27 free fermions in a polyomino of 15 squares

A · · · ·
B C · · ·
D E F G ·
H I J K L
M · · N O

A to O are unit squares. Spinless fermions fill the lowest 27 levels λₙ of the continuum −∇² in their union, which has hard walls. Bound each level and the total energy. How evenly do they spread?

Bounds are rounded outwards (lower ones down, upper ones up). Gaps and percentages come from the printed bounds.

With area 15, the Li–Yau bound on the sum is 2π×27²/15 ≥ 305.3. Cutting the region into rectangles, and freeing each side that isn't entirely wall, lowers every level. A rectangle's levels are π² times the sum of (half-waves/length)² along x and y:

piece | size | hard on | levels/π²
ABDHM | 1×5 | left, bottom, top | (1/2)² + (1/5)² = 29/100; (1/2)² + (2/5)² = 41/100; (1/2)² + (3/5)² = 61/100; (1/2)² + (4/5)² = 89/100; (1/2)² + 1 = 5/4; (1/2)² + (6/5)² = 169/100; (1/2)² + (7/5)² = 221/100; (3/2)² + (1/5)² = 229/100; too high: (3/2)² + (2/5)² = 241/100
C, G | 1×1 | right, top | (1/2)² + (1/2)² = 1/2; too high: (1/2)² + (3/2)² = 5/2
EFIJ | 2×2 | bottom | 0 + (1/4)² = 1/16; (1/2)² + (1/4)² = 5/16; 0 + (3/4)² = 9/16; (1/2)² + (3/4)² = 13/16; 1 + (1/4)² = 17/16; 0 + (5/4)² = 25/16; 1 + (3/4)² = 25/16; (1/2)² + (5/4)² = 29/16; (3/2)² + (1/4)² = 37/16; too high: 1 + (5/4)² = 41/16
KLNO | 2×2 | right, bottom | (1/4)² + (1/4)² = 1/8; (1/4)² + (3/4)² = 5/8; (3/4)² + (1/4)² = 5/8; (3/4)² + (3/4)² = 9/8; (1/4)² + (5/4)² = 13/8; (5/4)² + (1/4)² = 13/8; (3/4)² + (5/4)² = 17/8; (5/4)² + (3/4)² = 17/8; too high: (1/4)² + (7/4)² = 25/8

Hard partitions raise every level:

piece | size | levels/π²
A, G, M | 1×1 | 1 + 1 = 2; too high: 1 + 2² = 5
BC | 2×1 | (1/2)² + 1 = 5/4; 1 + 1 = 2; (3/2)² + 1 = 13/4; too high: (1/2)² + 2² = 17/4
DEFHIJ | 3×2 | (1/3)² + (1/2)² = 13/36; (2/3)² + (1/2)² = 25/36; (1/3)² + 1 = 10/9; 1 + (1/2)² = 5/4; (2/3)² + 1 = 13/9; 1 + 1 = 2; (4/3)² + (1/2)² = 73/36; (1/3)² + (3/2)² = 85/36; (2/3)² + (3/2)² = 97/36; (4/3)² + 1 = 25/9; (5/3)² + (1/2)² = 109/36; 1 + (3/2)² = 13/4; (5/3)² + 1 = 34/9; too high: (4/3)² + (3/2)² = 145/36
KLNO | 2×2 | (1/2)² + (1/2)² = 1/2; (1/2)² + 1 = 5/4; 1 + (1/2)² = 5/4; 1 + 1 = 2; (1/2)² + (3/2)² = 5/2; (3/2)² + (1/2)² = 5/2; 1 + (3/2)² = 13/4; (3/2)² + 1 = 13/4; too high: (1/2)² + 2² = 17/4

Crouzeix–Raviart levels μₙ on triangles of diameter at most h give 1/λₙ ≤ 1/μₙ + (0.1893h)² (Liu). This proves λ₃₃ ≥ 35.2, which lets the Lehmann–Goerisch method turn 32 piecewise polynomial Ritz functions into lower bounds. Level by level, there are four lower bounds and two upper ones:

n | ≥ cut | ≥ enclosing 5×5 box | ≥ Liu | ≥ Lehmann | ≤ Ritz | ≤ partitioned
1 | 0.61 | 0.78 | 2.43 | 2.44913 | 2.44914 | 3.57
2 | 1.23 | 1.97 | 3.59 | 3.61447 | 3.61448 | 4.94
3 | 2.86 | 1.97 | 4.95 | 4.96920 | 4.96922 | 6.86
4 | 3.08 | 3.15 | 6.03 | 6.06471 | 6.06473 | 10.97
5 | 4.04 | 3.94 | 7.52 | 7.56184 | 7.56186 | 12.34
6 | 4.93 | 3.94 | 9.55 | 9.63173 | 9.63176 | 12.34
7 | 4.93 | 5.13 | 10.46 | 10.53024 | 10.53026 | 12.34
8 | 5.55 | 5.13 | 11.04 | 11.11995 | 11.11998 | 12.34
9 | 6.02 | 6.71 | 11.67 | 11.75693 | 11.75697 | 14.26
10 | 6.16 | 6.71 | 12.39 | 12.46686 | 12.46688 | 19.74
11 | 6.16 | 7.10 | 13.09 | 13.16789 | 13.16791 | 19.74
12 | 8.01 | 7.89 | 14.53 | 14.63417 | 14.63419 | 19.74
13 | 8.78 | 7.89 | 15.10 | 15.19796 | 15.19797 | 19.74
14 | 10.48 | 9.86 | 17.12 | 17.24061 | 17.24064 | 19.74
15 | 11.10 | 9.86 | 17.70 | 17.85266 | 17.85270 | 19.74
16 | 12.33 | 10.26 | 19.26 | 19.45356 | 19.45361 | 20.02
17 | 15.42 | 10.26 | 19.60 | 19.73920 | 19.73921 | 23.31
18 | 15.42 | 11.44 | 21.25 | 21.54298 | 21.54310 | 24.68
19 | 16.03 | 11.44 | 21.71 | 21.90683 | 21.90688 | 24.68
20 | 16.03 | 12.63 | 22.86 | 23.12731 | 23.12743 | 26.60
21 | 16.67 | 13.42 | 23.93 | 24.22504 | 24.22514 | 27.42
22 | 17.88 | 13.42 | 24.19 | 24.43031 | 24.43046 | 29.89
23 | 20.97 | 14.60 | 25.67 | 25.95525 | 25.95548 | 32.08
24 | 20.97 | 14.60 | 26.14 | 26.47189 | 26.47217 | 32.08
25 | 21.81 | 15.79 | 26.71 | 27.03491 | 27.03519 | 32.08
26 | 22.60 | 15.79 | 28.20 | 28.52031 | 28.52093 | 32.08
27 | 22.82 | 16.18 | 29.70 | 30.07018 | 30.07117 | 37.29

Below, bracketing sums the cut and partitioned columns, and the finer Liu row and the last row sum theirs. The other rows are separate runs. Rows with a polynomial degree use Lehmann–Goerisch and Ritz, on meshes that are plain or graded towards the re-entrant corners. Liu's totals are compared with the last upper bound.

method | size | total ≥ | total ≤ | gap/upper | time
bracketing | 5 and 6 pieces | 302 | 551 | 45% | –
Liu, h = 0.35 | 676 edges | 395.5 | – | 12% | 0.1 s
Liu, h = 0.088 | 11344 edges | 446.3 | – | 0.98% | 2.5 s
degree 2 | 197 functions | no bound, as Ritz value 32 is 37.06 | 470.9 | – | 20 ms
degree 3 | 475 functions | 444.6 | 452.1 | 1.7% | 80 ms
degree 3, graded | 985 functions | 448.4 | 451.4 | 0.66% | 0.1 s
degree 5, graded | 4291 functions | 450.7361 | 450.7395 | 0.00075% | 0.5 s

A uniform gas would have 1.80 particles per unit area. The trial determinant has these densities, uncertified:

1.18    ·    ·    ·    ·
2.03 1.68    ·    ·    ·
1.95 2.39 2.01 1.54    ·
1.84 1.93 2.01 2.35 1.59
1.15    ·    · 1.62 1.73